How a Zeeman field on H polarizes the rest of phosphonium

Phosphonium, PH₄⁺, is a regular tetrahedron with twofold axes x, y and z. It has P–H = 1.41 Å. Ĥ is the Coulomb Hamiltonian of 8 electrons (10 more are frozen) in 8 orbitals: 3a₁² 2t₂⁶ of Hartree–Fock (RHF) in cc-pVDZ, and the 4 virtual combinations closest to the STO-3G space. Its rounded integrals define a finite-basis problem, not the continuum one. Energies are in Eh, with totals counted from E(RHF) = −342.785 Eh. The Fock levels are 3a₁ −1.173 (63% on P), 2t₂ −0.831 (54% on H), 4a₁ 0.120 (63% on H) and 3t₂ 0.168 (54% on P). Percentages are uncertified weights of orbitals on sets of like atoms and, below, of vectors in excitations i → a of the RHF determinant (only the largest are listed).

ψ is the lowest of 468 ¹A states (in D₂), with energy E₀. Let O_b be the valence spin S_z on atom b, in Löwdin-orthogonalized projections of the valence STO-3G functions. Adding −εO_a to Ĥ, where a is one of the H atoms, changes ⟨O_b⟩ by εR_b to first order. Bound R_b, first when b is one of the H atoms, 2 bonds away. Bounds are rounded outwards. Widths are taken from the printed bounds; other table entries, intermediate steps and diagnostics use unrounded values.

As an exception, the self-response's ratio to the uncoupled one comes from the printed numbers. Its range is rounded outwards.

R_b = 2⟨f|K⁻¹|g⟩, where K = Ĥ − E₀, and f and g are O_aψ and O_bψ, both triplets. An untimed diagonalization, then verified, supplies ψ and the gap in K ⪰ Δ for each symmetry in which f has a part:
symmetry | states | lowest state | Δ | f consists of | ‖f‖ | ‖g‖ | ⟨f, g⟩
³A | 576 | 87% 2t₂ → 3t₂ | 0.477 | 74% 2t₂ → 3t₂ and 22% 3a₁ → 4a₁ | 0.1955 | 0.1955 | 0.0382
³B₁ | 592 | 50% 2t₂ → 4a₁ | 0.480 | 47% 2t₂ → 3t₂ and 33% 2t₂ → 4a₁ | 0.1927 | 0.1927 | −0.0372
³B₂ | 592 | 50% 2t₂ → 4a₁ | 0.480 | 47% 2t₂ → 3t₂ and 33% 2t₂ → 4a₁ | 0.1927 | 0.1927 | −0.0372
³B₃ | 592 | 50% 2t₂ → 4a₁ | 0.480 | 47% 2t₂ → 3t₂ and 33% 2t₂ → 4a₁ | 0.1927 | 0.1927 | 0.0372

For any x and y, with residuals r = f − Kx and s = g − Ky, J = ⟨f, y⟩ + ⟨x, s⟩ is off by ⟨r|K⁻¹|s⟩. As ‖2K⁻¹ − 1/Δ‖ ≤ 1/Δ, R_b lies in 2J + (⟨r, s⟩ ± ‖r‖‖s‖)/Δ, summed over symmetries (Barnsley–Robinson). With x = y = 0 this is (0.03824 ± 0.1955×0.1955)/0.477 + (−0.03715 ± 0.1927×0.1927)/0.480 + (−0.03715 ± 0.1927×0.1927)/0.480 + (0.03715 ± 0.1927×0.1927)/0.480 ≈ [−0.31, 0.32]. Taking x = f/ω, with f's mean excitation energy ω = 0.497, 0.510, 0.510 and 0.510, and y likewise, gives 0.0083 + (0.001405 ± 0.03748×0.03748)/0.477 + (−0.001911 ± 0.04371×0.04371)/0.480 + (−0.001911 ± 0.04371×0.04371)/0.480 + (0.001911 ± 0.04371×0.04371)/0.480 ≈ [−0.008, 0.023]. Later rows make J stationary in larger spaces: the span of O_cψ over all atoms c, or excitations of the determinant. Widths are relative to the uncertified R_b = 0.00709.
x and y | dimension | ms | 2J | centre shift | ± | R_b | relative width | R_a
x = y = 0 | 0 | 6 | 0 | 0.003 | 0.312 | [−0.31, 0.32] | 8890% | [0.00, 0.63]
x ∝ f, y ∝ g | 4 | 9 | 0.0083 | −0.001 | 0.0149 | [−0.008, 0.023] | 437% | [0.590, 0.621]
span of all O_cψ | 4 | 9 | 0.0083 | −0.001 | 0.0149 | [−0.008, 0.023] | 437% | [0.590, 0.621]
singles | 16 | 17 | 0.004 | 0.005 | 0.127 | [−0.12, 0.14] | 3670% | [0.53, 0.79]
up to doubles | 172 | 18 | 0.003 | 0.006 | 0.122 | [−0.12, 0.14] | 3670% | [0.53, 0.79]
up to triples | 748 | 20 | 0.007 | 0.0004 | 0.0054 | [0.002, 0.013] | 155% | [0.604, 0.615]
up to quadruples | 1604 | 32 | 0.00695 | 0.00045 | 0.00402 | [0.0033, 0.0115] | 116% | [0.6047, 0.6128]
up to quintuples | 2180 | 46 | 0.0070869 | 0.0000057 | 0.000043 | [0.007049, 0.007136] | 1.2% | [0.605923, 0.606010]

The 4 vectors made from the correlated ψ give an interval 8.4 times narrower than the 172 excitations of the determinant.

For all atoms, beside the uncertified sum over uncoupled RHF orbitals:
b | bonds from H | ⟨f, g⟩ | uncoupled | x ∝ f, y ∝ g | span of all O_cψ | up to quintuples | first of all the trial spaces to fix the sign
H | 0 | 0.1497 | 0.242 | [0.590, 0.621] | [0.590, 0.621] | [0.605923, 0.606010] | x ∝ f, y ∝ g
P | 1 | −0.1530 | −0.232 | [−0.640, −0.615] | [−0.640, −0.615] | [−0.62731, −0.62718] | x ∝ f, y ∝ g
H (×3) | 2 | 0.0011 | −0.003 | [−0.008, 0.023] | [−0.008, 0.023] | [0.007049, 0.007136] | up to triples

The signs provably alternate with the number of bonds. The uncoupled estimate has the wrong sign at the H 2 bonds away. By the best bounds on R_a, the self-response is 2.50 to 2.51 times the uncoupled one.